A one-dimensional cluster A₂B₂ with contact forces

The real line holds two bosons A of mass 2 and two bosons B of mass 3. H = Σpᵢ²/2mᵢ + Σgᵢⱼδ(xᵢ − xⱼ) over six pairs (ħ = 1), where g(AA) = 0, g(AB) = −1 and g(BB) = −2. Is A₂B₂ stable, and where is the bottom E of its spectrum?

Decimal bounds, including those on the margin of stability, are rounded outwards (lower ones down, upper ones up). Percentages come from the printed bounds.

A pair of reduced mass μ has the cusp exp(−κ|x|), with κ = −μg: κ(AA) = 0 × 1 = 0, κ(AB) = 1 × 6/5 = 6/5 and κ(BB) = 2 × 3/2 = 3. So AB is bound at −½ × 6/5 × 1 = −3/5 and B₂ is bound at −½ × 3 × 2 = −3.

Hall–Post: the internal kinetic energy is the sum of the pairs' relative ones with weights (mᵢ + mⱼ)/10, and each weight divides that pair's energy. That gives E ≥ −4 × (3/5)/(1/2) − 3/(3/5) = −49/5 = −9.8000.

Barta: E is at least the least Hψ/ψ of any positive ψ. The product ψ of the six cusps cancels every δ, and decays in each gap at the rate a = Σκ of the pairs spanning it. With vᵢ = −∂ᵢ ln ψ/mᵢ, the four orderings up to reflection have
ordering | a | v | Hψ/ψ = −Σ½mv² | probability
AABB | 12/5, 24/5, 27/5 | −6/5, −6/5, −1/5, 9/5 | −36/25 − 36/25 − 3/50 − 243/50 = −39/5 | 81/250
ABAB | 12/5, 27/5, 27/5 | −6/5, −1, 0, 9/5 | −36/25 − 3/2 − 243/50 = −39/5 | 36/125
ABBA | 12/5, 27/5, 12/5 | −6/5, −1, 1, 6/5 | −36/25 − 3/2 − 3/2 − 36/25 = −147/25 | 81/250
BAAB | 27/5, 27/5, 27/5 | −9/5, 0, 0, 9/5 | −243/50 − 243/50 = −243/25 | 8/125
The least value, in BAAB, proves E ≥ −243/25 = −9.7200. The probabilities go as 1/Πa, halved for ABBA and BAAB with no separate mirror image, and averaging gives E ≤ −4563/625 = −7.3008.

The v need not be a gradient. Squaring ∂ᵢ + mᵢvᵢ proves E ≥ −max Σ½mv² whenever the separation speeds of two neighbours, before and after their exchange, add up to at least −2g: 0 for AA, 2 for AB and 4 for BB. The optimum rounds to this, with v reversed and negated in mirror images.
ordering | v | Σ½mv²
AABB | −1.15, −1.15, −0.24, 1.76 | 7.3778
ABAB | −1.34, −0.91, 0.18, 1.7 | 7.40515
ABBA | −1.48, −1, 1, 1.48 | 7.3808
BAAB | −1.57, 0, 0, 1.57 | 7.3947
In AABB, for instance, AA has 2 × 0 = 0, AB has 0.91 + 1.09 = 2 with ABAB and BB has 2 × 2 = 4. Hence E ≥ −7.40515.

For an upper bound, let the rate in a gap depend freely on the two groups that it separates: a = 2.6 for A–AB₂, 5.2 for B–A₂B, 4.8 for A₂–B₂ and 5.5 for AB–AB.
ordering | probability | v | Σ½mv² | contacts Σga
AABB | 0.3374 | −1.3, −1.1, −2/15, 26/15 | 7.433 | −4.8 − 10.4 = −15.2
ABAB | 0.2945 | −1.3, −29/30, 0.15, 26/15 | 7.621 | −2.6 − 5.5 − 5.2 = −13.3
ABBA | 0.2945 | −1.3, −29/30, 29/30, 1.3 | 6.183 | −2.6 − 11 − 2.6 = −16.2
BAAB | 0.0736 | −26/15, −0.15, 0.15, 26/15 | 9.058 | −5.2 − 5.2 = −10.4
The unrounded entries give E ≤ −7.3415, and sums of 3, 8 and 24 such functions, with identical particles told apart and then symmetrized, give −7.3521, −7.3584 and −7.3604 (1.1 s).

Against E ≤ −7.3604, relative gaps are 33% for Hall–Post, 32% for Barta and 0.38% for the unrounded v, whose bound is −7.3882 (10 ms). Uncertified, the optimum's multipliers (and the trial state) give probability 0.356 (0.347) to AABB, 0.301 (0.298) to ABAB and 0.258 (0.278) to ABBA, the trial state's three likeliest orderings, while ⟨δ⟩ is 1.22 (1.28) for AA, 1.98 (1.98) for AB and 3.42 (3.40) for BB.

The same bound on the fragments gives thresholds of at least −5.1436 for A + AB₂, −3 for A₂ + B₂, at least −1.2523 for B + A₂B and −6/5 for AB + AB. So A₂B₂ is stable, by at least 2.2168, or about 30% of |E|.